Anticommuting sets for six Majorana fermions with eight couplings

The γᵢ are Hermitian, with γᵢγⱼ + γⱼγᵢ = 2δᵢⱼ, and act on 8 states, of both fermion parities. A string is a Hermitian product such as iγ₁γ₂, and squares to 1. Enclose the lowest eigenvalue E₀ of
  (a) H = 3iγ₂γ₆ − γ₁γ₂γ₃γ₄ + γ₁γ₂γ₃γ₅ − 3γ₁γ₂γ₃γ₆ − γ₁γ₂γ₄γ₅ + 3γ₁γ₂γ₄γ₆ − 2γ₁γ₃γ₄γ₆ + 3γ₂γ₃γ₄γ₆
  (b) H = −2iγ₂γ₆ + γ₁γ₂γ₃γ₄ − γ₁γ₂γ₃γ₅ + γ₁γ₂γ₃γ₆ + 2γ₁γ₂γ₄γ₅ + γ₁γ₂γ₄γ₆ + 2γ₁γ₃γ₄γ₆ − 2γ₂γ₃γ₄γ₆

Bounds are rounded outwards (lower ones down, upper ones up). Percentages come from the rounded numbers as printed.

(a) Giving each term its own lowest eigenvalue, E₀ ≥ −17. These terms anticommute:
  iγ₂γ₆ with γ₁γ₂γ₃γ₄, γ₁γ₂γ₃γ₅, γ₁γ₂γ₄γ₅, γ₁γ₃γ₄γ₆
  γ₁γ₂γ₃γ₄ with γ₁γ₂γ₃γ₅, γ₁γ₂γ₃γ₆, γ₁γ₂γ₄γ₅, γ₁γ₂γ₄γ₆, γ₁γ₃γ₄γ₆, γ₂γ₃γ₄γ₆
  γ₁γ₂γ₃γ₅ with γ₁γ₂γ₃γ₆, γ₁γ₂γ₄γ₅
  γ₁γ₂γ₃γ₆ with γ₁γ₂γ₄γ₆, γ₁γ₃γ₄γ₆, γ₂γ₃γ₄γ₆
  γ₁γ₂γ₄γ₅ with γ₁γ₂γ₄γ₆
  γ₁γ₂γ₄γ₆ with γ₁γ₃γ₄γ₆, γ₂γ₃γ₄γ₆
  γ₁γ₃γ₄γ₆ with γ₂γ₃γ₄γ₆
A sum Σ aP of mutually anticommuting strings squares to Σ a², so it is at least −√(Σ a²). Splitting the terms into such groups,
  −γ₁γ₂γ₃γ₄ − 3γ₁γ₂γ₃γ₆ + 3γ₁γ₂γ₄γ₆ − 2γ₁γ₃γ₄γ₆ + 3γ₂γ₃γ₄γ₆ ≥ −√(1 + 9 + 9 + 4 + 9) = −4√2
  γ₁γ₂γ₃γ₅ − γ₁γ₂γ₄γ₅ + 3iγ₂γ₆ ≥ −√(1 + 1 + 9) = −√11
and E₀ ≥ −4√2 − √11 ≥ −8.9735.

Putting a = ⟨P⟩ gives Σ⟨P⟩² ≤ 1 on any such set. These inequalities can be added with weights, even where the sets overlap. The weighted sets
  3 × {iγ₂γ₆, γ₁γ₂γ₃γ₄, γ₁γ₂γ₃γ₅, γ₁γ₂γ₄γ₅}
  5 × {γ₁γ₂γ₃γ₄, γ₁γ₂γ₃γ₆, γ₁γ₂γ₄γ₆, γ₁γ₃γ₄γ₆, γ₂γ₃γ₄γ₆}
add up to 3⟨iγ₂γ₆⟩² + 8⟨γ₁γ₂γ₃γ₄⟩² + 3⟨γ₁γ₂γ₃γ₅⟩² + 5⟨γ₁γ₂γ₃γ₆⟩² + 3⟨γ₁γ₂γ₄γ₅⟩² + 5⟨γ₁γ₂γ₄γ₆⟩² + 5⟨γ₁γ₃γ₄γ₆⟩² + 5⟨γ₂γ₃γ₄γ₆⟩² ≤ 8. By Cauchy–Schwarz, with each squared coupling divided by its coefficient in that sum,
  ⟨H⟩² ≤ 8·(9/3 + 1/8 + 1/3 + 9/5 + 1/3 + 9/5 + 4/5 + 9/5) = 1199/15,
so E₀ ≥ −8.9406.

For an upper bound, start from the uniform mixture with iγ₁γ₄ = 1, iγ₂γ₆ = −1. With c = cos θ and s = sin θ, U = exp(iθG/2) has U†PU = cP + i·sPG if P anticommutes with G. Apply U in turn for
  G = iγ₁γ₃, c₁ = 21/29, s₁ = −20/29
  G = iγ₃γ₄, c₂ = 21/29, s₂ = 20/29
  G = γ₁γ₂γ₃γ₄, c₃ = 40/41, s₃ = 9/41
  G = γ₁γ₃γ₅γ₆, c₄ = 40/41, s₄ = 9/41
Only products of the fixed strings have nonzero means in the starting state, so ⟨iγ₂γ₆⟩ = −c₃c₄ = −1600/1681, ⟨γ₁γ₂γ₃γ₄⟩ = ⟨γ₁γ₂γ₄γ₅⟩ = 0, ⟨γ₁γ₂γ₃γ₅⟩ = −c₃s₄ = −360/1681, ⟨γ₁γ₂γ₃γ₆⟩ = c₁s₂c₃c₄ = 672000/1413721, ⟨γ₁γ₂γ₄γ₆⟩ = −c₁c₂c₃ = −17640/34481, ⟨γ₁γ₃γ₄γ₆⟩ = s₃c₄ = 360/1681, ⟨γ₂γ₃γ₄γ₆⟩ = s₁c₃ = −800/1189. This gives ⟨H⟩ = 3·(−1600/1681) − 360/1681 − 3·(672000/1413721) + 3·(−17640/34481) − 2·(360/1681) + 3·(−800/1189) ≤ −8.4772.

Hence −8.9406 ≤ E₀ ≤ −8.4772, a gap of 5.5% of the trial energy's depth below the spectrum's mean (at 0). Numerically (uncertified) E₀ ≈ −8.9405, so the upper bound has over 99% of the slack.

(b) Term by term, E₀ ≥ −12. Grouping the terms,
  γ₁γ₂γ₃γ₄ + γ₁γ₂γ₃γ₆ + γ₁γ₂γ₄γ₆ + 2γ₁γ₃γ₄γ₆ − 2γ₂γ₃γ₄γ₆ ≥ −√(1 + 1 + 1 + 4 + 4) = −√11
  −γ₁γ₂γ₃γ₅ + 2γ₁γ₂γ₄γ₅ − 2iγ₂γ₆ ≥ −√(1 + 4 + 4) = −3
and E₀ ≥ −3 − √11 ≥ −6.3167.

The weighted sets
  1 × {iγ₂γ₆, γ₁γ₂γ₃γ₄, γ₁γ₂γ₃γ₅, γ₁γ₂γ₄γ₅}
  1 × {γ₁γ₂γ₃γ₄, γ₁γ₂γ₃γ₆, γ₁γ₂γ₄γ₆, γ₁γ₃γ₄γ₆, γ₂γ₃γ₄γ₆}
add up to ⟨iγ₂γ₆⟩² + 2⟨γ₁γ₂γ₃γ₄⟩² + ⟨γ₁γ₂γ₃γ₅⟩² + ⟨γ₁γ₂γ₃γ₆⟩² + ⟨γ₁γ₂γ₄γ₅⟩² + ⟨γ₁γ₂γ₄γ₆⟩² + ⟨γ₁γ₃γ₄γ₆⟩² + ⟨γ₂γ₃γ₄γ₆⟩² ≤ 2. By Cauchy–Schwarz,
  ⟨H⟩² ≤ 2·(4 + 1/2 + 1 + 1 + 4 + 1 + 4 + 4) = 39,
so E₀ ≥ −√39 ≥ −6.2450.

For an upper bound, start from the uniform mixture with γ₁γ₂γ₄γ₅ = −1, γ₂γ₃γ₄γ₆ = 1. Apply U in turn for
  G = iγ₁γ₂, c₁ = 21/29, s₁ = 20/29
  G = γ₁γ₄γ₅γ₆, c₂ = 15/17, s₂ = 8/17
  G = iγ₃γ₄, c₃ = 15/17, s₃ = 8/17
  G = iγ₁γ₄, c₄ = 12/13, s₄ = 5/13
Then ⟨iγ₂γ₆⟩ = s₂ = 8/17, ⟨γ₁γ₂γ₃γ₄⟩ = ⟨γ₁γ₂γ₄γ₆⟩ = 0, ⟨γ₁γ₂γ₃γ₅⟩ = c₂s₃c₄ = 1440/3757, ⟨γ₁γ₂γ₃γ₆⟩ = −c₁s₄ = −105/377, ⟨γ₁γ₂γ₄γ₅⟩ = −c₂c₃ = −225/289, ⟨γ₁γ₃γ₄γ₆⟩ = −s₁c₂ = −300/493, ⟨γ₂γ₃γ₄γ₆⟩ = c₁c₄ = 252/377. This gives ⟨H⟩ = −2·(8/17) − 1440/3757 − 105/377 + 2·(−225/289) + 2·(−300/493) − 2·(252/377) ≤ −5.7139.

Hence −6.2450 ≤ E₀ ≤ −5.7139, a gap of 9.3% of the trial energy's depth below the spectrum's mean (at 0). Numerically E₀ ≈ −6.1644, so the upper bound has 85% of the slack. In the numerical ground state the sets have Σ⟨P⟩² ≈ 0.99, 1.00. Equality in the bound would need, among other things, ⟨γ₁γ₃γ₄γ₆⟩ ≈ −0.64, ⟨iγ₂γ₆⟩ ≈ 0.64 and ⟨γ₁γ₂γ₃γ₆⟩ ≈ −0.32, where that state has −0.54, 0.58 and −0.27.